Ground state of 5 logarithmic charges on the interval (−1, 3) beside 3 fixed charges

5 classical unit charges move on the interval (−1, 3), with the pair energy −ln|x − x′|. Each also has the energy U(x) = −(1/2) ln|x + 1| − 3 ln|x| − 5 ln|x − 3|, from a charge 1/2 fixed at −1, a charge 3 fixed at 0 and a charge 5 fixed at 3. Find the lowest energy E₀, and how many charges lie on each side of 0.

Bounds, including the cost of any other n, are rounded outwards (lower ones down, upper ones up). Gaps come from the printed bounds.

With the order fixed, and the number n of charges left of 0, every term is convex, so the energy lies above its tangent plane and a stationary point is that sector's minimum. Following Stieltjes, let y = Π(x − x_i). The force on x_i from the other mobile charges is y″/(2y′), and must equal U′ = −(1/2)/(x + 1) − 3/x − 5/(x − 3). So (x³ − 2x² − 3x)y″ + (17x² − 5x − 18)y′ vanishes at all 5 zeros of y, and is a multiple of y. The leading power fixes the factor as 105x + λ, with λ still free.

Moving 105xy to the left leaves a tridiagonal eigenvalue problem for λ:
1 ↦ −105x
x ↦ −88x² − 5x − 18
x² ↦ −69x³ − 14x² − 42x
x³ ↦ −48x⁴ − 27x³ − 72x²
x⁴ ↦ −25x⁵ − 44x⁴ − 108x³
x⁵ ↦ −65x⁵ − 150x⁴
The leading minors of λ minus this matrix, by the three-term recursion, are
λ
λ² + 5λ − 1890
λ³ + 19λ² − 5516λ − 26460
λ⁴ + 46λ³ − 9971λ² − 200232λ + 8675100
λ⁵ + 90λ⁴ − 13131λ³ − 737452λ² + 28459836λ + 518873040
λ⁶ + 155λ⁵ − 11031λ⁴ − 1763467λ³ + 17916706λ² + 3119632380λ + 1195122600

The last has 6 real roots. Each gives a y with a different n, as isolating its zeros in interval arithmetic shows, so every sector is covered. Σx and E use the unrounded zeros.
λ | Σx | zeros | n | E, at least
−151.948 | −3.478 | −0.979, −0.891, −0.742, −0.545, −0.321 | 5 | −9.1498
−97.276 | −1.291 | −0.974, −0.864, −0.676, −0.426, 1.649 | 4 | −17.4566
−47.414 | 0.703 | −0.966, −0.822, −0.57, 1.195, 1.866 | 3 | −21.8275
−0.384 | 2.585 | −0.953, −0.746, 0.856, 1.428, 1.999 | 2 | −22.540629
46.488 | 4.46 | −0.922, 0.61, 1.086, 1.588, 2.098 | 1 | −19.5788
95.534 | 6.421 | 0.442, 0.828, 1.258, 1.714, 2.179 | 0 | −12.5566
Each sector attains its E, so −22.540629 ≤ E₀ ≤ −22.540628, with n = 2. Any other n costs at least 0.71 more. For n = 2, y ≈ x⁵ − 2.585x⁴ − 0.7764x³ + 4.345x² − 0.03704x − 1.736.

Cluster bounds, for comparison. Averaging over all subsets of m charges, E is 20/(m(m − 1)) times the mean energy of a subset in the weaker field tU, with t = (m − 1)/4. The same equation gives a subset's minimum. The last column is the gap per pair, relative to the unit coupling.
m | t | best positions | minimum | factor | lower bound | gap
2 | 1/4 | −0.918, 1.619 | −3.14638 | 10 | −31.464 | 89%
3 | 1/2 | −0.921, 0.942, 1.9 | −7.62210 | 10/3 | −25.407 | 29%
4 | 3/4 | −0.954, −0.699, 1.102, 1.881 | −14.36669 | 5/3 | −23.945 | 14%